Replacing the long-range repulsion in a 10-dot piece of the triangular lattice by a short-range lower bound

The dots, with one orbital each, lie on a triangular grid:

       1   2   3
 4   5       6   7
       8   9  10

The 14 nearest-neighbour bonds are 1–2–3, 4–5, 6–7, 8–9–10, 1–5, 2–6, 3–6, 3–7, 5–8, 6–9, 6–10 and 7–10. The Hamiltonian is H = −t Σ hᵢⱼ + U Σ nᵢ↑nᵢ↓ + Σ Vᵢⱼnᵢnⱼ, where hᵢⱼ = Σσ (c†ᵢσ cⱼσ + h.c.) hops along a bond. Here t = 1 and U = 8, so energies are in units of t. The last sum has each pair of dots once. At r spacings apart, Vᵢⱼ is 4/r rounded to 0.01.

E₀ is the lowest energy of this finite extended Hubbard model with three electrons. How much of the repulsion can a short-range model keep, while staying below it as an operator?

Bounds are rounded outwards (lower ones down, upper ones up), and the uniform repulsion W is rounded down. Errors come from the printed numbers.

Up to one-body terms the repulsion is ½Σᵢⱼ Vᵢⱼnᵢnⱼ, with Vᵢᵢ = U. Its rows for inequivalent dots are:
dot 1: 8.00, 4.00, 2.00, 2.31, 4.00, 2.31, 1.51, 2.31, 2.00, 1.51
dot 2: 4.00, 8.00, 4.00, 1.51, 2.31, 4.00, 2.31, 2.00, 2.31, 2.00
dot 3: 2.00, 4.00, 8.00, 1.11, 1.51, 4.00, 4.00, 1.51, 2.00, 2.31
dot 4: 2.31, 1.51, 1.11, 8.00, 4.00, 1.33, 1.00, 2.31, 1.51, 1.11
dot 5: 4.00, 2.31, 1.51, 4.00, 8.00, 2.00, 1.33, 4.00, 2.31, 1.51
dot 6: 2.31, 4.00, 4.00, 1.33, 2.00, 8.00, 4.00, 2.31, 4.00, 4.00
dot 7: 1.51, 2.31, 4.00, 1.00, 1.33, 4.00, 8.00, 1.51, 2.31, 4.00

Put xᵢ = nᵢ − ρᵢ, with ρ = (0.09, 0.23, 0.36, 0.55, 0.36, 0.38, 0.35, 0.09, 0.23, 0.36) rounded from the symmetry-averaged density of H's numerical ground state and adjusted so that Σxᵢ = 0; all eigenvalues below are on such neutral vectors. If V − W is positive semidefinite on them, dropping ½x·(V − W)x can only lower the energy. This is Onsager's argument, and it leaves the repulsion W and a one-body potential. The simpler model's ground state, tried in the full H, also gives an upper bound. A uniform on-site W can be as large as V's least eigenvalue, 2.428, whose charge pattern is (0.34, −0.40, 0.17, 0.11, −0.40, 0.36, −0.30, 0.34, −0.40, 0.17). With W = 2.42, the dropped term's mean in H's numerical ground state is spread over V's eigenvectors as follows.

eigenvalue v | ⟨x²⟩ along it | ½(v − 2.42)⟨x²⟩
2.428 | 0.2571 | 0.001
3.039 | 0.3518 | 0.109
3.096 | 0.2348 | 0.079
3.314 | 0.3379 | 0.151
4.599 | 0.3012 | 0.328
5.200 | 0.1842 | 0.256
6.575 | 0.1986 | 0.413
8.774 | 0.1418 | 0.450
12.301 | 0.0454 | 0.224

A small semidefinite program then chooses, for each of two ranges, a W that is positive semidefinite on neutral vectors and makes that mean nearly least, and V − W ⪰ 0 is checked exactly after rounding. The table has one entry of each symmetry class where some W isn't 0.

dot or pair | V | W on-site | W up to one bond
1 | 8.00 | 2.90 | 4.43
2 | 8.00 | 2.02 | 5.57
3 | 8.00 | 3.30 | 5.49
4 | 8.00 | 5.57 | 5.68
5 | 8.00 | 1.51 | 3.83
6 | 8.00 | 2.89 | 4.73
7 | 8.00 | 2.26 | 4.87
1–2 | 4.00 | 0 | 1.62
1–5 | 4.00 | 0 | 0.72
2–3 | 4.00 | 0 | 1.85
2–6 | 4.00 | 0 | 1.36
3–6 | 4.00 | 0 | 1.32
3–7 | 4.00 | 0 | 1.39
4–5 | 4.00 | 0 | 0.92
6–7 | 4.00 | 0 | 1.14

Each interacting model's energy is certified by Cholesky factorization in every spin sector, in about 0.06 s. The best determinant found gives −0.695, which is 0.407 above the last row's upper bound. Errors are measured from that bound, as shares of this correlation energy.

W | largest eigenvalue of V − W | dropped term's mean in H's state | Σ⟨nᵢ↑nᵢ↓⟩ in the simpler model | E₀ ≥ | E₀ ≤ | lower bound's error
none (Hartree) | 12.30 | 4.496 | 0.23 | −6.767 | 0.923 | 1392%
uniform on-site | 9.88 | 2.011 | 0.10 | −3.517 | −0.450 | 593%
on-site | 9.42 | 1.491 | 0.09 | −2.941 | −0.485 | 452%
up to one bond | 5.18 | 0.344 | 0.06 | −1.491 | −1.042 | 96%
all of V | 0.00 | 0.000 | 0.06 | −1.103 | −1.102 | –

Cutting V off in the fluctuations x, while keeping the one-body potential, isn't safe. Taking U alone or U and the bonds' Vᵢⱼ as W leaves least eigenvalues of −5.57 and −5.04 in V − W, and gives energies of about 2.323 and −0.794, both above E₀.